The saturation field of the spin-½ Ising–Heisenberg bond-alternating chain

Each cell n ∈ ℤ has spins aₙ and bₙ of length ½ (ħ = 1), and

H = H₀ − h Sᶻ_total, with H₀ = Σₙ [−aᶻₙbᶻₙ + bₙ·aₙ₊₁].

Bracket h_sat, the least h at which the polarized state is a ground state.

Bounds and percentage ranges are rounded outwards (lower ends down, upper ends up). Excesses come from the printed numbers.

The polarized state has ⟨H₀⟩ = −1/4 + 1/4 = 0 per cell. A magnon (one spin lowered by a step) of momentum k costs an eigenvalue of h + T, where the Hermitian matrix T has

T_aa = 0, T_bb = 0, T_ab = 0.5 e^(−ik).

At every k, det(h + T) = (h − 0.5)(h + 0.5). The largest root in h is the same at every k (a flat band). Below it a magnon lowers the energy, so h_sat ≥ h₁ = 0.5.

For each spin let ν = ½ − Sᶻ and β = S⁺. Then, summing the quadratic form over sites, H = const + β†(h + T)β + V, with

V = Σₙ [−ν(aₙ)ν(bₙ) + ν(bₙ)ν(aₙ₊₁)].

At h = 0.5, with |A|² = A†A, β†(h + T)β = Σₙ [(1/2) |b⁺ₙ + a⁺ₙ₊₁|²]. Magnons attract through ν(aₙ)ν(bₙ), so h₁ might not suffice.

N magnons that change H₀ by E prove h_sat ≥ −E/N. On Bloch sums of the magnon pairs a₁b₁, a₁a₂, b₁b₂ and b₁a₃ with momentum 0, H₀ changes by [[−1, 0.5, 0.5, 0], [0.5, 0, 0, 0.5], [0.5, 0, 0, 0.5], [0, 0.5, 0.5, 0]], with lowest level at most −1.4516, so h_sat ≥ 0.7258, above h₁. Each row below limits the span from the first magnon to the last, in sites ordered a₁, b₁, a₂, …, which cramps the larger N.

N | greatest span | states | momentum | mean span | h_sat ≥ | above h₁?
2 | 48 | 96 | 0 | 1.4 | 0.72580 | yes
3 | 24 | 552 | 0 | 3.6 | 0.72204 | yes
4 | 16 | 1120 | 0 | 5.5 | 0.74618 | yes
5 | 12 | 990 | 0 | 7.5 | 0.74985 | yes
6 | 12 | 1584 | 0 | 9.5 | 0.75666 | yes

The six magnons favour a₁b₁a₃b₃a₅b₅ (15%), a₁b₁b₂b₃a₅b₅ (4.4%) and a₁b₁a₃a₄a₅b₅ (4.4%), with the rest spread over other configurations. A matrix-product state of bond dimension 16 has ⟨H₀⟩ ≤ −0.781772 and ⟨Sᶻ⟩ ≥ −0.000001 per cell, which gives h_sat ≥ (0 + 0.781772)/(1 + 0.000001) ≥ 0.78177.

From above, H is the sum of the translates of

K = −aᶻ₁bᶻ₁ + b₁·a₂ − h[(1/2) (aᶻ₁ + aᶻ₂) + bᶻ₁],

whose polarized state lies below all its states with 1, 2 and 3 magnons beyond h ≈ 1.36603, 0.608 and 0.000, so h_sat ≤ 1.367. Longer runs of sites, and added terms that cancel between translates, give these upper bounds:

best cluster tried of each length | equal shares | best terms added | excess over 0.78177 | time
a₁b₁a₂ | 1.367 | 0.810 | 3.6% | 0.03 s
b₁…a₃ | 0.810 | 0.810 | 3.6% | 0.03 s
a₁…a₃ | 1.094 | 0.7887 | 0.89% | 0.05 s
b₁…a₄ | 0.797 | 0.7887 | 0.89% | 0.05 s
a₁…a₄ | 1.00001 | 0.7840 | 0.29% | 0.09 s
b₁…a₅ | 0.792 | 0.7840 | 0.29% | 0.2 s
a₁…a₅ | 0.953 | 0.78254 | 0.098% | 2 s

So 0.78177 ≤ h_sat ≤ 0.78254, which exceeds h₁ by 56.3 to 56.6%. The lower bound comes from the matrix-product state, and the upper from the row a₁…a₅, by separate certificates that are not printed.

With coupling g on bₙ·aₙ₊₁, and 2, 3 and 4 magnons kept within spans of only 32, 16 and 10 sites, which can understate or hide their binding:

g | h₁ | reached at | from 2 to 4 magnons | best upper bound on b₁…a₅
1.5 | 1 | every k | 1.2249 (N = 4) | 1.2717
2 | 1.5 | every k | 1.7152 (N = 4) | 1.7660
3 | 2.5 | every k | 2.7058 (N = 4) | 2.7606